Stark shift of singlet HGeCl at 3 kV/cm

Treat singlet HGeCl as a rigid rotor with principal axes a, b and c, ignoring nuclear spin. Its calculated dipole (B3LYP/def2-TZVPPD) is 1.93 D along the a axis and 0.09 D along the b axis. With no angular momentum about the field, a state is a function of the field's direction n = (x, y, z) in the frame (a, b, c). In GHz, with its rounded rotational constants, a coupling of 0.5034 per D·kV/cm and L = −i n×∇ on the unit sphere,

H = 198.5 L_x² + 4.343 L_y² + 4.25 L_z² − 2.91x − 0.14y.

Bound its lowest eigenvalue E, and how well 3 kV/cm orients the dipole. All claims are about this model, not about experiment.

Bounds, including derived ones and any figure marked "at least", are rounded outwards (lower ones down, upper ones up), and the field term's minimum is rounded down. Gaps and percentages come from the printed bounds.

The field term alone gives E ≥ −2.91337. To use the kinetic energy, take Barta's bound E ≥ min Hψ/ψ with ψ = exp(k·n). The linear part of this local energy is (8.593k_x − 2.91)x + (202.75k_y − 0.14)y, when k_z = 0, and the rest is −198.5(n×k)_x² − 4.343(n×k)_y² − 4.25(n×k)_z². Cancelling the linear part, with k ≈ (0.339, 0.000691, 0), proves E ≥ −0.499. The better choice k = (0.31, 0.0007, 0) has

Hψ/ψ ≈ −0.2462x + 0.0019y − 2×10⁻⁶ x² + 0.0018xy − 0.4084y² − 0.4175z².

Add 0.418(x² + y² + z² − 1), which is zero, and complete the squares:

0.418(x + 0.002206y − 0.2945)² + 0.009573(y + 0.1289)² + 0.0005404z² − 0.4544.

Done in exact fractions, this gives E ≥ −0.455.

From above, k = (0.33, 0.0007, 0) has |⟨n⟩| = coth 2|k| − 1/(2|k|) = 0.2138656, with |k| = 0.3300007, and energy (0.2138656/0.3300007)(4.2965·0.33² + 101.375·0.0007² − 2.91·0.33 − 0.14·0.0007). Hence E ≤ −0.31915.

For a convergent ladder, keep the spherical harmonics up to J, and within the rest replace the field term by its minimum, about −2.91337. That lowers H and leaves only shell J + 1 coupled; higher shells lie above 4.25(J + 2)(J + 3) − 2.91337. At J = 0 the coupled levels solve E = −2.91²/[3(5.680 − E)] − 0.14²/[3(199.837 − E)], the rest of shell 1 lies at 199.930, and the bound is the least of all these.

J | lower | Ritz (upper) | gap/|E| | time
0 | −0.46 | 0 | 144% | 4 ms
1 | −0.3203 | −0.3168 | 1.1% | 6 ms
2 | −0.3198428 | −0.3198376 | 0.0016% | 7 ms
3 | −0.31984251 | −0.31984250 | 3.1×10⁻⁶% | 5 ms

So the exponentials miss E by 42% from below and 0.22% from above, and the ladder passes them at J = 1 and J = 2. Second-order perturbation theory, −(2.91²/8.593 + 0.14²/202.75)/3 = −0.32852, is too low by at least 0.0086. Harmonic libration about the field, with quanta 4.976 and 5.284, gives half their sum less 2.91337, or 2.2166, too high by at least 2.5. Taken alone, the dipole along a gives [−0.31982, −0.31981] and the dipole along b gives [−3.2225×10⁻⁵, −3.2223×10⁻⁵]; their sum is not excluded.

E is concave in the field, and its slope against the relative field is −√(2.91² + 0.14²)⟨cos⟩, for the angle between dipole and field. At 2.97 and 3.03 kV/cm it is at least −0.313638 and −0.326104, against at most −0.319842 midway. So (−0.313638 + 0.319842)/0.01 ≤ √(2.91² + 0.14²)⟨cos⟩ ≤ (−0.319842 + 0.326104)/0.01, and for singlet HGeCl ⟨cos⟩ lies in [0.2129, 0.2150]. The last Ritz state has ⟨n⟩ = (0.214, 0.0004, 0), uncertified, for a dipole along (0.999, 0.048, 0). The next eigenvalue of this H, 8.593 above E without a field, lies in [8.781178, 8.781180] by the last row's matrices, which is 9.10102 to 9.10103 above it.

Gaps and ratios use the printed bounds unless stated. Intermediate decimals and uncertified values are each rounded from full precision, but the libration estimate uses the printed ones. The comparisons with E use the table's best bounds, which are tighter than the worked exponentials'.